12 repelling beads joined by 14 springs

Classical beads a to l move in three dimensions. Each of the springs ab, bc, bj, cd, ch, de, di, ef, el, fg, fh, hi, ij, jk has the energy r²/2, and each of the 66 pairs of beads adds 1/r², r being their distance. Springs can cross. Enclose the lowest energy E₀.

Bounds are rounded outwards (lower ones down, upper ones up), the best c down, and energies in other dimensions up. Gaps come from the printed bounds.

For any w > 0, 1/r² ≥ m(w) − wr²/2 with m = √(2w), and equality at w = 2/r⁴. Giving each pair a weight w leaves Σ m(w) plus a quadratic form in the positions, with the matrix Ω = L − L(w), where L is the springs' graph Laplacian and L(w) that of the weights. So Ω ⪰ 0 proves E₀ ≥ Σ m(w).

Equal weights. The degrees are 1, 3, 3, 3, 3, 3, 1, 3, 3, 3, 1, 1, and det(λ − L) = λ(λ − 1)(λ − 3)(λ³ − 8λ² + 15λ − 4)(λ³ − 8λ² + 17λ − 8)². Its lowest nonzero root, 0.3187, must cover the eigenvalue 12w of L(w), so w = 0.02655 (rounded down) and E₀ ≥ 15.20.

Paths. There are 14, 22, 18, 8, 4 pairs at graph distances D = 1, 2, 3, 4, 5. Try w = c/D⁴. By Cauchy–Schwarz a pair's r² is at most D times the sum of r² along a shortest path, so it loads each spring there by c/D³, shared equally among such paths. The loads, divided by c, are
bc de fh ij: 1 + 4/8 + 5/27 + 4/64 + 2/125 = 1.7637
bj ef: 1 + 4/8 + 3/27 = 1.6111
cd ch di hi: 1 + 3/8 + 3/27 + 2/64 + 1/125 = 1.5254
ab el fg jk: 1 + 2/8 + 4/27 + 2/64 + 2/125 = 1.4454
Loads up to 1 keep Ω ⪰ 0, so c ≈ 0.5670. The unrounded c gives m ≈ 1.0649, 0.2662, 0.1183, 0.0666, 0.0426 and E₀ ≥ 23.59. Testing Ω directly allows c = 0.6522, for 25.30.

Free weights. E is convex in the Gram matrix of the beads, so its minimum in 11 dimensions is easy to find, and its unrounded distances give the best w, here rounded down.
pairs | D | r | w | m
ab el fg jk | 1 | 1.316 | 0.665 | 1.153256
bc de fh ij | 1 | 1.436 | 0.47 | 0.969536
bj ef | 1 | 1.418 | 0.495 | 0.994987
cd ch di hi | 1 | 1.386 | 0.541 | 1.040192
ac dl gh ik | 2 | 2.526 | 0.0491 | 0.313369
aj bk eg fl | 2 | 2.514 | 0.05 | 0.316228
bd bh ce cf dj ei fi hj | 2 | 2.493 | 0.0517 | 0.321559
bi cj df eh | 2 | 2.073 | 0.108 | 0.464758
ci dh | 2 | 1.578 | 0.322 | 0.802496
ad ah cg cl dk gi hk il | 3 | 3.679 | 0.0109 | 0.147648
ai ck dg hl | 3 | 3.389 | 0.0151 | 0.173781
ak gl | 3 | 3.234 | 0.0182 | 0.190788
be bf ej fj | 3 | 3.824 | 0.00935 | 0.136748
ae af bg bl ek fk gj jl | 4 | 4.967 | 0.00328 | 0.080994
ag al gk kl | 5 | 6.045 | 0.00149 | 0.054589
Ω has the diagonal 0.171, 1.083, 0.829, 0.829, 1.083, 1.083, 0.171, 0.829, 0.829, 1.083, 0.171, 0.171, and exact elimination finds only the positive pivots 0.171, 0.428, 0.375, 0.413, 0.551, 0.809, 0.04, 0.04, 0.03, 0.02, 0.0004. So E₀ ≥ 26.867. Weights of 14 digits (0.01 s) give 26.886032, and with the best of 150 descents in 3D,
26.886032 ≤ E₀ ≤ 26.886033.

Relative to the upper bound, the gap is 43% with equal weights, 12% with paths, 5.9% with the best c and under 0.0001% with free weights. The relaxed optimum spans 3 dimensions (numerically), with Σx² = 45.6, 7.48, 7.48 along its principal axes. The best energies found in 1D (45.1614) and in 2D (27.5609) obey the same bound.